Onsager's bound for Lr⁹⁺

In atomic units and in the continuum, 94 electrons around a fixed charge 103 have H = Σ (pᵢ²/2 − 103/rᵢ) + Σ 1/rᵢⱼ, with 4371 pairs. Bound the lowest energy E.

Final and intermediate bounds are rounded outwards (lower ones down, upper ones up), with their coefficients rounded in the safe direction. Gaps and percentages come from the printed numbers.

1. Bare shells. The repulsion is positive and can be dropped. The levels −10609/(2n²), with 2n² places each, fill as 2, 8, 18, 32, 34, so E ≥ −(10609/2)·(2 + 8/4 + 18/9 + 32/16 + 34/25) ≥ −49660.

2. Screened shells. Let v = δ/(e^(δr) − 1). Lowering the centrifugal 1/r² to v² + δv makes −103v solvable (Eckart), with levels −(103/n − nδ/2)²/2 for all ℓ < n. Once n²δ ≥ 206 a level counts as 0, which is higher. Their filled sum is at least
S = −(103 − δ/2)² − 4(103/2 − δ)² − 9(103/3 − 3δ/2)² − 16(103/4 − 2δ)² − 17(20.6 − 5δ/2)² = −49650.12 + 4841δ − 779δ²/4.
A cloud with potential Q(1/r − v) turns p²/2 − 103/r into Q/103 of the screened operator plus 1 − Q/103 of the bare one, and each is filled separately.

3. Onsager's inequality. The kernel (1 − e^(−μr))/r < 1/r is positive definite, and completing its square about a potential u(r)/r with u(0) = 0 gives Σ 1/rᵢⱼ ≥ Σ u(rᵢ)/rᵢ − ½∫(u′² + u″²/μ²)dr − 47μ. For u = Q(1 − rv) the integral term is Q²(δ + δ³/(5μ²))(15 − π²)/36, and (15 − π²)/36 < 1/7. The best μ/δ is near (2Q²/1645)^(1/3). Here and below, the rows show the best Q from a scan of integers, and a few others.
Q = 47, μ = 1.4δ: E ≥ (47/103)S − (56/103)·49660 − (2209/7 + 2209/(35·1.4²) + 94·1.4/2)δ ≥ −49660 + 1795δ − 88.87δ², at least −40600 for δ = 10.
Q = 70, μ = 1.8δ: E ≥ (70/103)S − (33/103)·49660 − (4900/7 + 4900/(35·1.8²) + 94·1.8/2)δ ≥ −49660 + 2462δ − 132.4δ², at least −38220 for δ = 9.3.
Q = 94, μ = 2.2δ: E ≥ (94/103)S − (9/103)·49660 − (8836/7 + 8836/(35·2.2²) + 94·2.2/2)δ ≥ −49660 + 3000δ − 177.8δ², at least −37010 for δ = 8.4.
Q = 103, μ = 2.3δ: E ≥ S − (10609/7 + 10609/(35·2.3²) + 94·2.3/2)δ ≥ −49660 + 3160δ − 194.8δ², at least −36850 for δ = 8.1.

4. A trial state. For this bound, take the filling 1s² 2p⁶ 2s² 3d¹⁰ 3s² 3p⁶ 4f¹⁴ 4s² 4p⁶ 4d¹⁰ 5g¹⁸ 5s² 5p⁶ 5d⁸, which needn't be the atom's own. Average over determinants and drop exchange. By Newton's theorem each pair repels by at most ⟨1/r⟩ of its later member, so each subshell sees a point charge Z* and can be hydrogenic. Within a nodeless one there is a further factor 1 − C(4n, 2n)/16ⁿ, at most 5/8 for 1s, 0.73 for 2p, 0.78 for 3d, 0.81 for 4f and 0.83 for 5g. Some combination of hydrogenic 3d, 4d and 5d is orthogonal to the 3d and 4d already chosen, and serves as 5d with energy at most −Z*²/50; likewise for 2s, 3s, 3p, 4s, 4p, 4d, 5s and 5p.
1s²: Z* = 103 − 5/16 = 102.6875, energy −2·102.6875²/2 ≤ −10544
2p⁶: Z* = 103 − 2 − 2.5·0.73 = 99.175, energy −6·99.175²/8 ≤ −7376
2s²: Z* = 103 − 8 − 0.5 = 94.5, energy −2·94.5²/8 ≤ −2232
3d¹⁰: Z* = 103 − 10 − 4.5·0.78 = 89.49, energy −10·89.49²/18 ≤ −4449
3s²: Z* = 103 − 20 − 0.5 = 82.5, energy −2·82.5²/18 ≤ −756
3p⁶: Z* = 103 − 22 − 2.5 = 78.5, energy −6·78.5²/18 ≤ −2054
4f¹⁴: Z* = 103 − 28 − 6.5·0.81 = 69.735, energy −14·69.735²/32 ≤ −2127
4s²: Z* = 103 − 42 − 0.5 = 60.5, energy −2·60.5²/32 ≤ −228
4p⁶: Z* = 103 − 44 − 2.5 = 56.5, energy −6·56.5²/32 ≤ −598
4d¹⁰: Z* = 103 − 50 − 4.5 = 48.5, energy −10·48.5²/32 ≤ −735
5g¹⁸: Z* = 103 − 60 − 8.5·0.83 = 35.945, energy −18·35.945²/50 ≤ −465
5s²: Z* = 103 − 78 − 0.5 = 24.5, energy −2·24.5²/50 ≤ −24
5p⁶: Z* = 103 − 80 − 2.5 = 20.5, energy −6·20.5²/50 ≤ −50
5d⁸: Z* = 103 − 86 − 3.5 = 13.5, energy −8·13.5²/50 ≤ −29
The sum is −31667, and rounding up, E ≤ −31660.

Result: −36850 ≤ E ≤ −31660. Relative to the trial state's total binding, 31660, the gaps are 56.9% (no repulsion) and 16.4% (Onsager). Screening with Q = 103 closes 71.2% of the first gap.

Uncertified slack: at Q = 103 and δ = 8.1 the true one-particle levels are 1s² −4896, 2s² −942, 2p⁶ −936, 3s² −246, 3p⁶ −241, 3d¹⁰ −230, 4s² −46, 4p⁶ −41, 4d¹⁰ −32, 4f¹⁴ −18, 5s² −0.061, with 32 left near zero. They sum to about −22440, against S ≈ −23216, so step 2 loses 776. A numerical mean field with exchange gives −33537, which is 1877 below the trial bound. That leaves 2537 of the gap 5190 to Onsager's step and that estimate's own error.

Second case. Onsager's bound for Ts²³⁺. 94 electrons around a fixed charge 117 have H = Σ (pᵢ²/2 − 117/rᵢ) + Σ 1/rᵢⱼ, with 4371 pairs.

1. Bare shells. The levels −13689/(2n²), with 2n² places each, fill as 2, 8, 18, 32, 34, so E ≥ −(13689/2)·(2 + 8/4 + 18/9 + 32/16 + 34/25) ≥ −64070.

2. Screened shells. Their filled sum is at least
S = −(117 − δ/2)² − 4(117/2 − δ)² − 9(39 − 3δ/2)² − 16(117/4 − 2δ)² − 17(23.4 − 5δ/2)² = −64064.52 + 5499δ − 779δ²/4.

3. Onsager's inequality. The kernel (1 − e^(−μr))/r < 1/r is positive definite, and completing its square about a potential u(r)/r with u(0) = 0 gives Σ 1/rᵢⱼ ≥ Σ u(rᵢ)/rᵢ − ½∫(u′² + u″²/μ²)dr − 47μ. The best μ/δ is near (2Q²/1645)^(1/3).
Q = 47, μ = 1.4δ: E ≥ (47/117)S − (70/117)·64070 − (2209/7 + 2209/(35·1.4²) + 94·1.4/2)δ ≥ −64070 + 1795δ − 78.24δ², at least −53800 for δ = 11.
Q = 70, μ = 1.8δ: E ≥ (70/117)S − (47/117)·64070 − (4900/7 + 4900/(35·1.8²) + 94·1.8/2)δ ≥ −64070 + 2462δ − 116.6δ², at least −51100 for δ = 11.
Q = 94, μ = 2.2δ: E ≥ (94/117)S − (23/117)·64070 − (8836/7 + 8836/(35·2.2²) + 94·2.2/2)δ ≥ −64070 + 3000δ − 156.5δ², at least −49700 for δ = 9.6.
Q = 108, μ = 2.4δ: E ≥ (12/13)S − (1/13)·64070 − (11664/7 + 11664/(35·2.4²) + 94·2.4/2)δ ≥ −64070 + 3239δ − 179.8δ², at least −49490 for δ = 9.

4. A trial state.
1s²: Z* = 117 − 5/16 = 116.6875, energy −2·116.6875²/2 ≤ −13615
2p⁶: Z* = 117 − 2 − 2.5·0.73 = 113.175, energy −6·113.175²/8 ≤ −9606
2s²: Z* = 117 − 8 − 0.5 = 108.5, energy −2·108.5²/8 ≤ −2943
3d¹⁰: Z* = 117 − 10 − 4.5·0.78 = 103.49, energy −10·103.49²/18 ≤ −5950
3s²: Z* = 117 − 20 − 0.5 = 96.5, energy −2·96.5²/18 ≤ −1034
3p⁶: Z* = 117 − 22 − 2.5 = 92.5, energy −6·92.5²/18 ≤ −2852
4f¹⁴: Z* = 117 − 28 − 6.5·0.81 = 83.735, energy −14·83.735²/32 ≤ −3067
4s²: Z* = 117 − 42 − 0.5 = 74.5, energy −2·74.5²/32 ≤ −346
4p⁶: Z* = 117 − 44 − 2.5 = 70.5, energy −6·70.5²/32 ≤ −931
4d¹⁰: Z* = 117 − 50 − 4.5 = 62.5, energy −10·62.5²/32 ≤ −1220
5g¹⁸: Z* = 117 − 60 − 8.5·0.83 = 49.945, energy −18·49.945²/50 ≤ −898
5s²: Z* = 117 − 78 − 0.5 = 38.5, energy −2·38.5²/50 ≤ −59
5p⁶: Z* = 117 − 80 − 2.5 = 34.5, energy −6·34.5²/50 ≤ −142
5d⁸: Z* = 117 − 86 − 3.5 = 27.5, energy −8·27.5²/50 = −121
The sum is −42784, and rounding up, E ≤ −42780.

Result: −49490 ≤ E ≤ −42780. Relative to the trial state's total binding, 42780, the gaps are 49.8% (no repulsion) and 15.7% (Onsager). Screening with Q = 108 closes 68.5% of the first gap.

Uncertified slack: at Q = 108 and δ = 9 the true one-particle levels are 1s² −6368, 2s² −1262, 2p⁶ −1256, 3s² −358, 3p⁶ −353, 3d¹⁰ −341, 4s² −90, 4p⁶ −85, 4d¹⁰ −75, 4f¹⁴ −58, 5s² −16, 5p⁶ −13, 5d¹⁰ −7.6, 6s² −5.2, 6p⁶ −4.5, 6d⁸ −3.3. They sum to about −31542, against (12/13)S − (1/13)·64070 ≈ −32942, so step 2 loses 1400. A numerical mean field with exchange gives −45224, which is 2444 below the trial bound. That leaves 2866 of the gap 6710 to Onsager's step and that estimate's own error.

Rescaling step 1 shows that a state with kinetic energy T has a nuclear attraction of at most 2√(64070T). In the state of energy E, T = −E ≥ 42780 by the virial theorem, and the repulsion is the attraction less 2T. That falls with T here, so ⟨Σ 1/rᵢⱼ⟩ ≤ 2√(64070·42780) − 2·42780 ≤ 19200.